Zero-range trimers of two identical ¹⁷⁴Yb bosons and one ¹³³Cs atom

Two identical ¹⁷⁴Yb bosons and one ¹³³Cs atom are at rest in the continuum, with orbital angular momentum L = 0. Units are such that ħ²/2m = 133/174 and 1. The ¹⁷⁴Yb–¹³³Cs and ¹⁷⁴Yb–¹⁷⁴Yb pairs have zero-range s-wave forces, which act only while the third particle's wave number q is below Λ = 1. The scattering length is a₁ = −50, −200, −1000, ∞, 1000, 200 or 20 for the first, with a₂ = −50. Enclose the trimers' energies E = −B.

Bounds and ranges are rounded outwards (lower ends down, upper ends up), with λ and each entry of Schur's maximum rounded up. Percentage excesses come from the printed bounds.

Counting levels. Below the dimer threshold, the number of levels under −B equals the number of eigenvalues above 1 of the Skorniakov–Ter-Martirosian kernel K(q, q′) on 0 < q < Λ (Birman–Schwinger). With k = ħ²/2m, a pair ij and its spectator l have kinetic energy κp² + νq², where κ = kᵢ + kⱼ and ν = kₗ + kᵢkⱼ/κ, and d(q) is the pair's inverse scattering amplitude. Passing a particle k from a pair κ to a pair κ′ contributes w/(π sin φ) times the Legendre function Q₀(z) = artanh(1/z), where sin φ = k/√(κκ′) and w counts the exchanges:
¹⁷⁴Yb–¹³³Cs has κ = 307/174 and ν ≈ 1.198, so d₁(q) = √(0.6788q² + 0.5668B) − 1/a₁;
¹⁷⁴Yb–¹⁷⁴Yb has κ = 133/87 and ν ≈ 1.382, so d₂(q) = √(0.9041q² + (87/133)B) − 1/a₂;
w = 1 and sin φ ≈ 0.5668 give K₁₁ ≈ 0.5616 Q₀[((307/174)q² + (307/174)q′² + B)/(2qq′)]/√(d₁(q) d₁(q′));
w = √2 and sin φ ≈ 0.4654 give K₁₂ ≈ 0.9672 Q₀[((133/87)q² + (307/174)q′² + B)/((133/87)qq′)]/√(d₁(q) d₂(q′)).
K is symmetric, and its other blocks vanish. These decimals are rounded, and everything is calculated from the unrounded κ, ν and sin φ.

Scale invariance. At B = 1/a = 0 and without the cut-off, each block multiplies q^(is − 1/2) by 2w sinh(φs)/[s sin 2φ cosh(πs/2)], with q measured in units of √κ. At s = 0 these form the matrix [1.2905, 1.6620; 1.6620, 0], whose top eigenvalue is at most λ = 2.429. It falls to 1 at s₀ ∈ [1.01006, 1.01007], so when every a is infinite there is an Efimov tower, with energy ratios tending to exp(2π/s₀) ≈ 503.0. Since Q₀ is positive and falls as B grows, Schur's test rules out levels below −B if d(q) ≥ λq√(ν/κ) for all q < Λ. Take a₁ = 20, where the threshold is at B ≈ 0.004411. The worst q is Λ, so B ≤ max of κ(λΛ√(ν/κ) + 1/a)² − νΛ², that is of 6.23 and 6.64.

Sharper tests. A trace of K² or K⁴ below 1 also excludes levels. For two-sided bounds, K is interpolated at n Gauss points on each of about 5 panels (more at shallower depths). Analyticity bounds the error in the Hilbert–Schmidt norm by a δ ∝ 3⁻ⁿ, and no eigenvalue moves by more. For the lowest level:
test | B ≥ | B ≤ | its excess over the best lower bound | time
Schur's test | – | 6.64 | 8874% | <0.01 s
tr K² < 1 | – | 0.103 | 39% | 0.08 s
tr K⁴ < 1 | – | 0.076375 | 3.2% | 0.05 s
n = 7, δ ≈ 0.068 | 0.041 | 0.11 | 49% | 0.1 s
n = 10, δ ≈ 0.0025 | 0.0731 | 0.0749 | 1.2% | 0.08 s
n = 14, δ ≈ 3.1×10⁻⁵ | 0.073977 | 0.073999 | 0.015% | 0.1 s
n = 19, δ ≈ 1.3×10⁻⁷ | 0.07398771 | 0.07398794 | 0.00031% | 0.1 s
At that level K's largest eigenvalues in size are about 1.000, −0.437, 0.181, −0.076 and 0.033; all but the 1 are slack in the traces. The leading eigenvector is 70% ¹⁷⁴Yb–¹³³Cs and 30% ¹⁷⁴Yb–¹⁷⁴Yb. As the depth below threshold shrinks, the three highest eigenvalues rise (uncertified; the trace runs over all, unrounded):
depth | first | second | third | tr K²
7 | 0.0379 | 0.00012 | 5.2×10⁻⁷ | 0.001743
0.7 | 0.3604 | 0.0186 | 0.00109 | 0.1572
0.07 | 0.9983 | 0.1806 | 0.0324 | 1.227
0.007 | 1.567 | 0.4931 | 0.1398 | 3.160
0.0007 | 2.025 | 0.7891 | 0.2603 | 5.373
7×10⁻⁶ | 2.492 | 1.018 | 0.3504 | 7.991
7×10⁻⁸ | 2.568 | 1.047 | 0.3615 | 8.445

The spectrum, with n = 19 (14 for the last column) and up to five levels. Depths are measured from the threshold.
a₁ | threshold B | depths of the levels | any other is shallower than
−50 | 0 | [0.04237, 0.04238] | 1×10⁻⁹
−200 | 0 | [0.04839, 0.04840] | 1×10⁻⁹
−1000 | 0 | [0.05006, 0.05007]; [1.043×10⁻⁵, 1.044×10⁻⁵] | 1×10⁻⁹
∞ | 0 | [0.05048, 0.05049]; [2.436×10⁻⁵, 2.437×10⁻⁵] | 1×10⁻⁹
1000 | 1.764×10⁻⁶ | [0.05091, 0.05092]; [3.961×10⁻⁵, 3.962×10⁻⁵]; [1.569×10⁻⁸, 1.570×10⁻⁸] | 1×10⁻⁹
200 | 4.411×10⁻⁵ | [0.05258, 0.05259]; [9.242×10⁻⁵, 9.243×10⁻⁵] | 4×10⁻⁹
20 | 0.004411 | [0.06957, 0.06958]; [1.718×10⁻⁵, 1.719×10⁻⁵] | 4×10⁻⁷
At a₁ = −50, −200 and −1000 the trimer is Borromean, as no pair binds.